Weighted clusters for the spin-1/2 ring-exchange model on the martini lattice with centred nonagons, J = (1, 1, 1, 1), K = 0.05

Spins 1/2 sit on the infinite martini lattice with centred nonagons. Its 2D cell has five sites (A, B, C1 to C3), and C1(−1,1) is C1 shifted by (−1,1) cells. Each cell's 15 bonds form four symmetry classes:
class 1, J₁ = 1: C1–C2, C1–C3, C2–C3 (making triangles)
class 2, J₂ = 1: B–C1(−1,1), B–C2(−1,0), B–C3 (making three-arm stars)
class 3, J₃ = 1: A–C1, A–C1(−1,0), A–C2(−1,0), A–C2(0,−1), A–C3, A–C3(0,−1) (spokes, making a connected net)
class 4, J₄ = 1: A–B, A–B(0,−1), A–B(1,−1) (spokes, making a connected net)
H = Σ J Sᵢ·Sⱼ + K Σ R counts each bond once, with K = 0.05 and ħ = 1. Each cell has a term R on the rings A–C1(−1,0)–C3(−1,0)–C2(−1,0), A–C1–C2–C3 and A–C2(0,−1)–C1(0,−1)–C3(0,−1). It is the cyclic permutation of the four spins plus its inverse. Bound the ground-state energy per site, e.

Bounds are rounded outwards (lower ones down, upper ones up). Gaps and percentages come from the printed numbers.

Let c₁, c₂, c₃, c₄ be the means of ⟨S·S⟩ over each class and r that of ⟨R⟩ over the rings. Then e = 0.6 c₁ + 0.6 c₂ + 1.2 c₃ + 0.6 c₄ + 0.03 r. One bond has S·S = −3/4, 1/4 at total spin 0, 1, with levels −0.75, 0.25. R lies between −2 and 2. Term by term, e ≥ −3 × 0.75 − (3/5) × 0.1 = −2.3100.

Any state bounds e from above. These repeat a unit along the given cell vectors, perhaps with commuting or disjoint gates on top, so that interval arithmetic can evaluate them on the infinite lattice.
optimized unit | repeated by | e ≤
20 unentangled spins | (2,0) (0,2) | −0.3392
one 15-site cluster | (1,1) (1,−2) | −0.4746
one 16-site and one 4-site cluster joined by four 4-site gates | (2,0) (0,2) | −0.4949

For Anderson's cluster bound, spread one cell's total couplings, 3 for c₁, 3 for c₂, 6 for c₃, 3 for c₄ and 0.15 for r, over the matching terms in a cluster, to make an operator W. Averaged over its symmetry copies, ⟨W⟩ = 5e in the ground state, so e ≥ λ/5 for its lowest eigenvalue λ. The weights can be tuned, and other terms added with weights that cancel over equivalent places, since neither changes that average. These are five of 46 clusters tried with tuned weights, each the best trade-off of bound and simplicity in its size range, except V, picked as a weaker contrast:
I, a triangle with four of its eleven neighbours: A, B, C3, C1, C2, A(0,1), C2(−1,0)
II, B with its six neighbours and two further sites: B, C1(−1,1), A, C3, C2(−1,0), A(0,1), A(−1,1), C2(−1,1), C3(−1,1)
III, a triangle with eight of its ten neighbours: A, C1, C3, C2, B(0,−1), B, B(1,−1), C2(−1,0), C2(0,−1), C1(−1,0), C3(0,−1)
IV, a triangle with ten of its eleven neighbours: A, B, C3, C1, C2, A(0,1), C2(−1,0), C1(−1,1), C1(−1,0), B(1,−1), C2(0,−1), C3(0,−1), B(0,−1)
V, B with its six neighbours and six further sites: B, C3, C2(−1,0), C1(−1,1), A, A(0,1), A(−1,1), C1, C2, C1(−1,0), C3(−1,0), C2(−1,1), C3(−1,1)

The table has certified lower bounds on e, with the number of free weights in brackets. The gap is from a row's best bound to the best trial state's energy, relative to 0.5024, that state's depth below the infinite-temperature energy 0.0075.
cluster | sites | bonds by class | equal weights | tuned weights | added pair terms | added four-site terms | gap | seconds
I | 7 | 3+2+5+2 | −0.7689 | −0.6671 (9) | −0.6659 (11) | −0.6637 (33) | 34% | 0.1
II | 9 | 3+3+8+3 | −0.6819 | −0.6258 (6) | −0.6238 (9) | −0.6168 (45) | 24% | 0.4
III | 11 | 5+6+6+3 | −0.6442 | −0.6059 (7) | −0.6033 (17) | not run | 22% | 0.5
IV | 13 | 5+7+9+4 | −0.6718 | −0.5854 (22) | −0.5771 (56) | not run | 16% | 8
V | 13 | 9+3+12+3 | −0.6643 | −0.5937 (2) | none free | −0.5936 (3) | 20% | 2
On IV, tuned weights close 49% of the gap from −0.6718 and added pair terms 4.7%.

Number the sites of V from 1 to 13. Each row's terms share its weight evenly.
for | terms | equal weight | mean in a ground state of that W | tuned weight
c₁ | 2–8, 2–9, 3–10, 3–11, 4–12, 4–13 | 2 | −0.116 | 2.485
c₁ | 8–9, 10–11, 12–13 | 1 | −0.293 | 0.515
c₂ | 1–2, 1–3, 1–4 | 3 | −0.347 | 3
c₃ | 2–5, 2–6, 3–5, 3–7, 4–6, 4–7 | 3 | −0.010 | 4.072
c₃ | 5–8, 5–10, 6–9, 6–12, 7–11, 7–13 | 3 | −0.435 | 1.928
c₄ | 1–5, 1–6, 1–7 | 3 | −0.135 | 3
r | 5–8–9–2, 5–10–11–3, 6–4–13–12, 6–9–8–2, 7–3–10–11, 7–4–12–13 | 0.15 | −0.097 | 0.15
Equal weights let c₃ be −0.435 on 5–8 but −0.010 on the equivalent 2–5. Tuning gives these two terms the weights 0.32 and 0.68, and both means become −0.200 in a mixture of the tuned W's lowest states. For total Sᶻ = 1/2, 3/2, 5/2, 7/2, 9/2, W's lowest levels are −2.9682, −2.9682, −2.8917, −2.2067, −0.9533, and no other sector goes below the least of them. With these rounded weights, interval Cholesky factorization proves W ≥ −2.9683, so e ≥ −0.5937.

The best lower bound is the table's entry for IV with added pair terms, whose certificate isn't printed. So −0.5771 ≤ e ≤ −0.4949, which is 0.1557 to 0.2379 below the unentangled state's −0.3392. Diagonalizing 20 sites with periods (2,0) (0,2) gives an uncertified −0.5341.
uncertified mean | optimum of cluster IV | best trial state | difference × coefficient in e
c₁ | −0.2112 | −0.1702 | 0.0246
c₂ | −0.3129 | −0.2647 | 0.0289
c₃ | −0.1665 | −0.1519 | 0.0175
c₄ | −0.1011 | −0.0802 | 0.0125
r | −0.0732 | −0.1177 | −0.0013
The last column adds up to 0.0822, which is cluster IV's gap.

Retuning cluster IV, without added terms, at other values of K gives these bounds, beside some of its uncertified means:
K | e ≥ | r
−0.55 | −0.8358 | 1.07
−0.35 | −0.7164 | 0.91
−0.15 | −0.6232 | 0.60
0.25 | −0.7109 | −1.53
0.45 | −0.9143 | −1.79
0.85 | −1.3565 | −1.87
Used as a trial state at another K, the original ground state has energy e + (0.6 r)(K − 0.05), which can't be below that row's bound. Since e ≤ −0.4949, K = 0.45 gives r ≥ (−0.9143 + 0.4949)/0.24 ≥ −1.748 and K = −0.35 gives r ≤ (−0.7164 + 0.4949)/(−0.24) ≤ 0.923.